A Schur complement for Rydberg atoms with blockade on a graph of seven sites and eleven bonds

The bonds ⟨ij⟩ are 1–2, 1–3, 2–3, 3–4, 3–5, 3–6, 3–7, 4–5, 4–7, 5–6, 6–7. Each atom is 0 or 1 (excited, at energy δ), and bonded atoms are never both excited. Each allowed flip has amplitude −g. Enclose the lowest eigenvalue E₀ for
  (a) g = 1; δ = −4
  (b) g = 1; δ = −6
  (c) g = 1; δ = 1 on site 3 and −3 elsewhere

Bounds, including intermediate ones, are rounded outwards (lower ones down, upper ones up). Percentages come from the rounded numbers as printed.

(a) No off-diagonal element is positive, so by Perron–Frobenius some ground state is nonnegative and has every symmetry. Up to the site permutations (4 5 6 7), (1 2) and (4 6), the amplitudes (with their weights) are ψ₁ on 0000000 (1), ψ₂ on 1000000 (2), ψ₃ on 0010000 (1), ψ₄ on 0001000 (4), ψ₅ on 1001000 (8), ψ₆ on 0001010 (2), ψ₇ on 1001010 (4). The weight w counts the configurations that share an amplitude. H is symmetric for the squared norm Σ wψ², and ⟨H⟩ = Σ wψ(Hψ)/Σ wψ². On the amplitudes, H acts as
  (Hψ)₁ = −2ψ₂ − ψ₃ − 4ψ₄
  (Hψ)₂ = −ψ₁ − 4ψ₂ − 4ψ₅
  (Hψ)₃ = −ψ₁ − 4ψ₃
  (Hψ)₄ = −ψ₁ − 4ψ₄ − 2ψ₅ − ψ₆
  (Hψ)₅ = −ψ₂ − ψ₄ − 8ψ₅ − ψ₇
  (Hψ)₆ = −2ψ₄ − 8ψ₆ − 2ψ₇
  (Hψ)₇ = −2ψ₅ − ψ₆ − 12ψ₇

Single out ψ₇, which has the lowest diagonal entry. Call its index a, and write Hₐₖ for the coefficient of ψₖ in (Hψ)ₐ. The block Q of the other amplitudes has no positive off-diagonal element. So for any positive vector u, it exceeds the diagonal matrix of the ratios dₖ = (Qu)ₖ/uₖ by a sum of squares. Eliminating those amplitudes then proves H ≥ E, if E is below every dₖ and Σₖ HₐₖHₖₐ/(dₖ − E) ≤ Hₐₐ − E. With u = (1, …, 1) the ratios are −7, −9, −5, −8, −10, −10, and E = −13.24 passes:
  2/(−10 + 13.24) + 2/(−10 + 13.24) ≤ 1.2346 ≤ −12 + 13.24 = 1.24.

With u = (3, 5, 1, 5, 10, 18) the ratios are −31/3, −63/5, −7, −61/5, −9, −77/9, and E = −12.96 passes:
  2/(−9 + 12.96) + 2/(−77/9 + 12.96) ≤ 0.9592 ≤ −12 + 12.96 = 0.96.

For an upper bound, ψ = (1, 2, 0, 2, 4, 7, 16) has Hψ = (−12, −25, −1, −24, −52, −92, −207) and ⟨H⟩ = (−12 − 100 − 192 − 1664 − 1288 − 13248)/(1 + 8 + 16 + 128 + 98 + 1024) ≤ −12.9443. Second-order perturbation theory, Hₐₐ − Σₖ HₐₖHₖₐ/(Hₖₖ − Hₐₐ), gives −12 − 1/2 − 1/2 = −13, provably too low.

Hence −12.96 ≤ E₀ ≤ −12.9443, a gap of 1.7% of the trial energy's depth below the best unsymmetrized configuration (at −12). Numerically (uncertified) E₀ ≈ −12.9463, so the lower bound has 87% of the slack.

(b) Now
  (Hψ)₁ = −2ψ₂ − ψ₃ − 4ψ₄
  (Hψ)₂ = −ψ₁ − 6ψ₂ − 4ψ₅
  (Hψ)₃ = −ψ₁ − 6ψ₃
  (Hψ)₄ = −ψ₁ − 6ψ₄ − 2ψ₅ − ψ₆
  (Hψ)₅ = −ψ₂ − ψ₄ − 12ψ₅ − ψ₇
  (Hψ)₆ = −2ψ₄ − 12ψ₆ − 2ψ₇
  (Hψ)₇ = −2ψ₅ − ψ₆ − 18ψ₇

Single out ψ₇. With u = (1, …, 1) the ratios are −7, −11, −7, −10, −14, −14, and E = −18.83 passes:
  2/(−14 + 18.83) + 2/(−14 + 18.83) ≤ 0.8282 ≤ −18 + 18.83 = 0.83.

With u = (1, 1, 1, 1, 2, 4) the ratios are −7, −15, −7, −15, −13, −25/2, and E = −18.68 passes:
  2/(−13 + 18.68) + 2/(−25/2 + 18.68) ≤ 0.6758 ≤ −18 + 18.68 = 0.68.

For an upper bound, ψ = (0, 1, 0, 1, 3, 6, 18) has Hψ = (−6, −18, 0, −18, −56, −110, −336) and ⟨H⟩ = (−36 − 72 − 1344 − 1320 − 24192)/(2 + 4 + 72 + 72 + 1296) = −4494/241 ≤ −18.6473. Second-order perturbation theory gives −18 − 1/3 − 1/3 ≈ −18.667, within the bounds.

Hence −18.68 ≤ E₀ ≤ −18.6473, a gap of 5.1% of the trial energy's depth below the best unsymmetrized configuration (at −18). Numerically E₀ ≈ −18.6495, so the lower bound has 93% of the slack.

(c) Now
  (Hψ)₁ = −2ψ₂ − ψ₃ − 4ψ₄
  (Hψ)₂ = −ψ₁ − 3ψ₂ − 4ψ₅
  (Hψ)₃ = −ψ₁ + ψ₃
  (Hψ)₄ = −ψ₁ − 3ψ₄ − 2ψ₅ − ψ₆
  (Hψ)₅ = −ψ₂ − ψ₄ − 6ψ₅ − ψ₇
  (Hψ)₆ = −2ψ₄ − 6ψ₆ − 2ψ₇
  (Hψ)₇ = −2ψ₅ − ψ₆ − 9ψ₇

Single out ψ₇. With u = (1, …, 1) the ratios are −7, −8, 0, −7, −8, −8, and E = −10.57 passes:
  2/(−8 + 10.57) + 2/(−8 + 10.57) ≤ 1.5565 ≤ −9 + 10.57 = 1.57.

With u = (2, 2, 1, 2, 3, 6) the ratios are −13/2, −10, −1, −10, −22/3, −20/3, and E = −10.25 passes:
  2/(−22/3 + 10.25) + 2/(−20/3 + 10.25) ≤ 1.2439 ≤ −9 + 10.25 = 1.25.

For an upper bound, ψ = (2, 3, 0, 3, 5, 9, 16) has Hψ = (−18, −31, −2, −30, −52, −92, −163) and ⟨H⟩ = (−36 − 186 − 360 − 2080 − 1656 − 10432)/(4 + 18 + 36 + 200 + 162 + 1024) = −7375/722 ≤ −10.2146. Second-order perturbation theory gives −9 − 2/3 − 2/3 ≈ −10.333, provably too low.

Hence −10.25 ≤ E₀ ≤ −10.2146, a gap of 2.9% of the trial energy's depth below the best unsymmetrized configuration (at −9). Numerically E₀ ≈ −10.2167, so the lower bound has 94% of the slack.